Proving Temple's hypothesis for ¹Σ⁺, ³Σ⁺ and ³Π in BHe₂⁷⁺ (line with spacings R and 2R, R = 0.8 bohr)

Two electrons move in the continuum around fixed nuclei: He(1), He(2) and B lie on a line in that order, with spacings R and 2R, where R = 0.8. In atomic units Ĥ = h₁ + h₂ + 1/r₁₂, with h = −∇²/2 − 2/r_He(1) − 2/r_He(2) − 5/r_B. Energies omit the nuclear repulsion, 4/0.8 + 10/1.6 + 10/2.4 ≈ 15.417. The point group is C∞v, of whose rotations about the z axis only multiples of 45° are used to sort the states. In each of the sectors ¹Σ⁺ (totally symmetric), ³Σ⁺ and ³Π (transforming like x), the levels are E₀ ≤ E₁ ≤ …, with each multiplet counted once. How much repulsion must a bound on E₁ keep for Temple's inequality to bound E₀?

Bounds are rounded outwards (lower ones and ρ down, upper ones up). Gaps and widths come from the printed numbers, and the gaps are rounded up.

For a normalized ψ of K symmetrized correlated Gaussians, λ = ⟨Ĥ⟩ is an upper bound and r = (Ĥ − λ)ψ is the residual. If λ < ρ ≤ E₁, then (Ĥ − E₀)(Ĥ − ρ) ≥ 0, which gives Temple's E₀ ≥ λ − ‖r‖²/(ρ − λ). Even with half its kinetic energy, h is certified to stay above −32. So with T the electrons' kinetic energy and any s > 0, Ĥ + c ≥ (T + s)/2 for c = 64 + s/2. Dividing the product by Ĥ + c discounts the residual's short wavelengths, and gives the weighted bound E₀ ≥ λ − μ(ρ + c)/(ρ − λ) for a certified μ ≥ 2⟨r|(T + s)⁻¹|r⟩. Both norms are rounded up far enough to cover the rounding of λ.

The states of h below −2.21 are counted by the eigenvalues above 1 of its Birman–Schwinger kernel. Expanding that in 1950 Sturmians, with a bound on the rest, shows that eigenvalue number 24 is at most 0.97, so there are only 23: 9×σ + 5×π + 2×δ. Gaussian orbitals |i⟩ approximate those, and 5×σ + 2×π more, marked °, allow for correlation. Bounds on their residuals prove h ≥ Σ eᵢ|i⟩⟨i| − 2.21(1 − P), where P projects on all 32. These are the main ones used below, with their radius about the centre of charge, their mean inverse distance from each kind of centre (which shows where they sit) and their e:

orbital | √⟨r²⟩ | ⟨1/r_He(1)⟩ | ⟨1/r_He(2)⟩ | ⟨1/r_B⟩ | e
1σ | 0.946 | 0.42 | 0.63 | 5.00 | −14.590
2σ | 1.09 | 1.49 | 2.15 | 0.63 | −7.608
3σ | 1.21 | 1.30 | 1.05 | 1.01 | −5.774
1π | 1.25 | 0.46 | 0.67 | 1.22 | −5.184
4σ | 1.7 | 0.35 | 0.48 | 1.30 | −4.711
5σ | 1.5 | 1.20 | 1.35 | 0.82 | −4.252
2π | 1.5 | 0.78 | 0.91 | 0.67 | −4.030
6σ | 1.9 | 0.72 | 0.70 | 0.64 | −3.344
7σ | 2.3 | 0.62 | 0.60 | 0.54 | −2.825
3π | 2.2 | 0.51 | 0.55 | 0.59 | −2.824
4π | 2.2 | 0.51 | 0.53 | 0.61 | −2.763
5π | 2.8 | 0.44 | 0.50 | 0.44 | −2.300
10σ° | 1.7 | 1.41 | 0.89 | 1.45 | −1.519
7π° | 1.6 | 0.47 | 0.69 | 2.12 | −0.443

Without repulsion a configuration has its bare energy, the sum of its e. A state with an electron outside P is only known to lie above −14.590 − 2.21 = −16.800, a ceiling on every bound from these orbitals. Bazley's projection restores part of the repulsion: by Cauchy–Schwarz, 1/r₁₂ is at least the operator that is (Q r₁₂ Q)⁻¹ on a set Q of configurations and 0 elsewhere, so that replacement lowers every level. A bound is set either by an eigenvalue of the matrix inside Q or by something left outside. Q starts from the lowest two configurations. Each later step adds the lowest one outside if that holds the bound down, and otherwise the one that gains most at that step. The first few give a certificate: with their bare energies D on a diagonal and a rounded matrix M ≥ Q r₁₂ Q, completing squares in D + M⁻¹ − x leaves as many negative ones as there are eigenvalues below x. That is done with the exact M⁻¹ and shown rounded, without terms under 0.0005, and rounding M and x can leave it a little below the table's row for the same configurations. The conclusions use each table's last row, and not these short certificates. Each table also shows how far below λ the two bounds on E₀ fall with that ρ, rounded up.

¹Σ⁺ has 14·15/2 (σ⊗σ) + 7·8/2 (π⊗π) + 2·3/2 (δ⊗δ) = 136 configurations. With K = 128 (14 s), λ = −26.2119028, ‖r‖² = 2.95, s = 20, c = 74 and μ = 1.87×10⁻⁶.

added to Q | its bare energy | ρ set by | ρ | ρ − λ | Temple gap | weighted gap
nothing |  | 1σ 2σ | −22.198 | 4.0139028 | 0.735 | 0.0000242
(1σ)² | −14.590 − 14.590 = −29.180 | 1σ 2σ | −22.198 | 4.0139028 | 0.735 | 0.0000242
1σ 2σ | −14.590 − 7.608 = −22.198 | Q's matrix | −21.640 | 4.5719028 | 0.646 | 0.0000215
1σ 3σ | −14.590 − 5.774 = −20.364 | Q's matrix | −21.612 | 4.5999028 | 0.642 | 0.0000213
1σ 6σ | −14.590 − 3.344 = −17.934 | Q's matrix | −21.610 | 4.6019028 | 0.642 | 0.0000213
1σ 10σ° | −14.590 − 1.519 = −16.109 | Q's matrix | −21.608 | 4.6039028 | 0.641 | 0.0000213
2σ 3σ | −7.608 − 5.774 = −13.382 | Q's matrix | −21.607 | 4.6049028 | 0.641 | 0.0000213
all 136 |  | Q's matrix | −21.596 | 4.6159028 | 0.640 | 0.0000213

Dropping the repulsion already gives ρ > λ. For the first three, with x = −21.613:

rows of M | rows of M⁻¹, to four decimals | diagonal of D + M⁻¹ − x
0.439  −0.036  −0.071 | 2.3051  0.0774  0.1286 | −5.2619
−0.036  1.796  −0.436 | 0.0774  0.6006  0.1742 | 0.0156
−0.071  −0.436  1.535 | 0.1286  0.1742  0.7069 | 1.9559

The quadratic form is about −5.262(v₁ − 0.015v₂ − 0.024v₃)² + 1.959(v₃ + 0.090v₂)² + 0.0009v₂². Outside Q nothing is below 1σ 4σ at −19.301, so E₁ ≥ −21.613, against the table's −21.612.

³Σ⁺ has 14·13/2 (σ⊗σ) + 7·6/2 (π⊗π) + 2·1/2 (δ⊗δ) = 113 configurations. With K = 256 (41 s), λ = −21.597758, ‖r‖² = 2.17, s = 20, c = 74 and μ = 6.55×10⁻⁶.

added to Q | its bare energy | ρ set by | ρ | ρ − λ | Temple gap | weighted gap
nothing |  | 1σ 3σ | −20.364 | 1.233758 | 1.76 | 0.000285
1σ 2σ | −14.590 − 7.608 = −22.198 | 1σ 3σ | −20.364 | 1.233758 | 1.76 | 0.000285
1σ 3σ | −14.590 − 5.774 = −20.364 | Q's matrix | −19.668 | 1.929758 | 1.13 | 0.000185
1σ 5σ | −14.590 − 4.252 = −18.842 | Q's matrix | −19.627 | 1.970758 | 1.11 | 0.000181
1σ 6σ | −14.590 − 3.344 = −17.934 | Q's matrix | −19.613 | 1.984758 | 1.10 | 0.000180
1σ 10σ° | −14.590 − 1.519 = −16.109 | Q's matrix | −19.608 | 1.989758 | 1.10 | 0.000180
1σ 7σ | −14.590 − 2.825 = −17.415 | Q's matrix | −19.602 | 1.995758 | 1.09 | 0.000179
all 113 |  | Q's matrix | −19.573 | 2.024758 | 1.08 | 0.000177

Dropping the repulsion already gives ρ > λ. For the first three, with x = −19.628:

rows of M | rows of M⁻¹, to four decimals | diagonal of D + M⁻¹ − x
1.802  −0.424  0.157 | 0.5927  0.1596  −0.0027 | −1.9773
−0.424  1.565  −0.551 | 0.1596  0.7556  0.2083 | 0.0196
0.157  −0.551  1.878 | −0.0027  0.2083  0.5938 | 1.3798

The quadratic form is about −1.977(v₁ − 0.081v₂ + 0.001v₃)² + 1.380(v₃ + 0.151v₂)² + 0.0011v₂². Outside Q nothing is below 1σ 4σ at −19.301, so E₁ ≥ −19.628, against the table's −19.627.

³Π has 14·7 (σ⊗π) + 7·2 (π⊗δ) = 112 configurations. With K = 256 (54 s), λ = −18.76307, ‖r‖² = 3.46, s = 20, c = 74 and μ = 3.10×10⁻⁵. This ψ also reaches ³Φ, which Bazley's bound puts above −16.800.

added to Q | its bare energy | ρ set by | ρ | ρ − λ | Temple gap | weighted gap
nothing |  | 1σ 2π | −18.620 | 0.14307 | 24.2 | 0.01200
1σ 1π | −14.590 − 5.184 = −19.774 | 1σ 2π | −18.620 | 0.14307 | 24.2 | 0.01200
1σ 2π | −14.590 − 4.030 = −18.620 | Q's matrix | −18.050 | 0.71307 | 4.86 | 0.00244
1σ 4π | −14.590 − 2.763 = −17.353 | Q's matrix | −18.038 | 0.72507 | 4.78 | 0.00240
1σ 7π° | −14.590 − 0.443 = −15.033 | Q's matrix | −18.025 | 0.73807 | 4.69 | 0.00236
1σ 5π | −14.590 − 2.300 = −16.890 | Q's matrix | −18.007 | 0.75607 | 4.58 | 0.00230
1σ 3π | −14.590 − 2.824 = −17.414 | Q's matrix | −18.000 | 0.76307 | 4.54 | 0.00228
all 112 |  | Q's matrix | −17.986 | 0.77707 | 4.46 | 0.00224

Dropping the repulsion already gives ρ > λ. For the first three, with x = −18.039:

rows of M | rows of M⁻¹, to four decimals | diagonal of D + M⁻¹ − x
1.106  −0.292  −0.212 | 0.9681  0.1618  0.1105 | −0.7669
−0.292  1.917  −0.249 | 0.1618  0.5564  0.0778 | −0.0246
−0.212  −0.249  2.222 | 0.1105  0.0778  0.4693 | 1.1553

The quadratic form is about 1.155(v₃ + 0.096v₁ + 0.067v₂)² − 0.778(v₁ − 0.199v₂)² + 0.0008v₂². Outside Q nothing is below 1σ 3π at −17.414, so E₁ ≥ −18.039, against the table's −18.038.

Below, E₀ is enclosed by λ and the smallest gap. Separate Ritz calculations bound E₁ from above. The width of E₀'s enclosure is given relative to the ionization energy (the ion's ground energy, from a separate trial function, less this level's upper bound: −14.588 + 26.211 = 11.623 for ¹Σ⁺, −14.588 + 21.597 = 7.009 for ³Σ⁺, −14.588 + 18.763 = 4.175 for ³Π).

sector | leading configurations of E₀ → E₁ (uncertified) | E₀ | width | E₁ | E₁ − E₀
¹Σ⁺ | (1σ)² (98%) → 1σ 2σ (98%) | [−26.2119241, −26.2119028] | 0.00018% | [−21.596, −21.586] | [4.615, 4.626]
³Σ⁺ | 1σ 2σ (99%) → 1σ 3σ (95%) | [−21.597935, −21.597758] | 0.0025% | [−19.573, −19.556] | [2.024, 2.042]
³Π | 1σ 1π (92%) → 1σ 2π (90%) | [−18.76531, −18.76307] | 0.054% | [−17.986, −17.962] | [0.777, 0.804]

The second Ritz value of ψ's Gaussians, −21.499 in ¹Σ⁺, is above E₁ and would be a false ρ. The lowest triplet is ³Σ⁺, as the same methods give ³Π ≥ −18.76531, ³Δ ≥ −17.180 and at least −16.800 in every other sector.